A biaxial molecular magnet of spin 10 in a field along its easy axis: bounds from sums of squares

A giant spin has the anisotropy D S_z² + E′(S_x² − S_y²), with D = −1 and E′ = 0.3, so that z is its easy axis and x its hard one. The Zeeman field is (0, 0, 10). On the 21 states of S = 10, with [S_x, S_y] = iS_z,
H = 0.3 S_x² − 0.3 S_y² − S_z² − 10 S_z.
Bound the lowest eigenvalue E.

Bounds are rounded outwards (lower ones down, upper ones up). Gaps and percentages come from the printed numbers, unless stated otherwise.

A coherent state along the unit vector n has ⟨S_x²⟩ = 95 n_x² + 5, so ⟨H⟩ = 28.5 n_x² − 28.5 n_y² − 95 n_z² − 100 n_z − 5. At n = (0, 0, 1), E ≤ −200.000. At the unrounded minimum the curvatures of ⟨H⟩/S are 23.30 and 34.70, so harmonic fluctuations would lower its −200.0000 by (√34.70 − √23.30)²/4, to −200.2828 (uncertified). With m the projection on the unrounded best n, the states m = 9 and 8 lie 29.0 and 56.0 above m = 10, and |⟨10|H|8⟩| ≈ 4.14. Mixing m ≥ 8 gives E ≤ −200.3037 and m ≥ 6 gives E ≤ −200.3080.

Berezin–Lieb. H is an integral over coherent-state projectors, which resolve the identity, of a function found by S_x → 11 n_x and S_x² → 11·11.5 n_x² − 5.5. So E is at least that function's minimum on the sphere. The function is 37.95 n_x² − 37.95 n_y² − 126.5 n_z² − 110 n_z + 5.5. Adding 181.5275 (n² − 1) and completing squares, E ≥ 5.5 − 181.5275 − 55²/55.0275 ≥ −231.001.

Real squares. Adding 1.48 times the Casimir S_x² + S_y² + S_z² = 110 gives H + 162.8 = 1.78 S_x² + 1.18 S_y² + 0.48 S_z² − 10 S_z. Completing each square, E ≥ −162.8 − 5²/0.48 ≥ −214.884. Equality would need the sharp values S_x = 0, S_y = 0 and S_z ≈ 10.4, against ΔS_x ΔS_y ≥ |⟨S_z⟩|/2 ≈ 5.2.

Complex squares are positive too, and bring in the commutators:
A = 1.73052 S_x + 1.3987 iS_y, A†A = 2.9946994704 S_x² + 1.95636169 S_y² − 2.420478324 S_z,
B = 0.43052 S_z − 4.30065, B†B = 0.1853474704 S_z² − 3.703031676 S_z + 18.4955904225.
With 1.43052 times the Casimir,
H + 157.3572 = 1.73052 S_x² + 1.13052 S_y² + 0.43052 S_z² − 10 S_z = A†A/1.73052 + B†B/0.43052 + r S_y² − 4.30065²/0.43052,
where r = 1.13052 − 1.3987²/1.73052 ≈ 1.5×10⁻⁵ > 0. So E ≥ −157.3572 − 4.30065²/0.43052 ≥ −200.319.

Diagonalization gives E ≤ −200.308067, which is about 0.308 below the best coherent state's −200.0000. Gaps are shares of that 0.308. The ground state's unrounded moments give ⟨A†A/1.73052⟩ ≈ 0.00034, ⟨B†B/0.43052⟩ ≈ 0.0098 and ⟨r S_y²⟩ ≈ 9.1×10⁻⁵. The harmonic estimate is too high by 8.2%. The best sums of squares of polynomials of degree d in the spin give these bounds, beside the (uncertified) moments of their dual solutions. Each row has its own certificate, which isn't printed, so d = 1 can beat the rounded squares above.
d | operators | E ≥ | gap | ⟨S_x²⟩ | ⟨S_y²⟩ | ⟨S_z²⟩ | ⟨S_z⟩ | time
1 | 4 | −200.318157 | 3.3% | 4.04 | 6.18 | 99.78 | 9.99 | 20 ms
2 | 9 | −200.308068 | 0.00032% | 4.06 | 6.14 | 99.80 | 9.99 | 60 ms
exact | – | −200.308068 | – | 4.06 | 6.14 | 99.80 | 9.99 | –

For other spins, with the linear terms multiplied by S/10, the energy, that scale and each method's gap are below. The row S = 10 uses the figures above, and the others unrounded ones.
S | E ≤ | scale | Berezin–Lieb | real squares | d = 1 | d = 2
5/2 | −12.582 | 0.0821 | 10258% | 4342% | 11% | 0.043%
5 | −50.156 | 0.157 | 10097% | 4608% | 6.2% | ≤0.01%
10 | −200.308 | 0.308 | 9965% | 4732% | 3.3% | 0.00032%
20 | −800.610 | 0.611 | 9884% | 4791% | 1.7% | ≤0.01%
40 | −3201.217 | 1.22 | 9842% | 4820% | 0.85% | ≤0.01%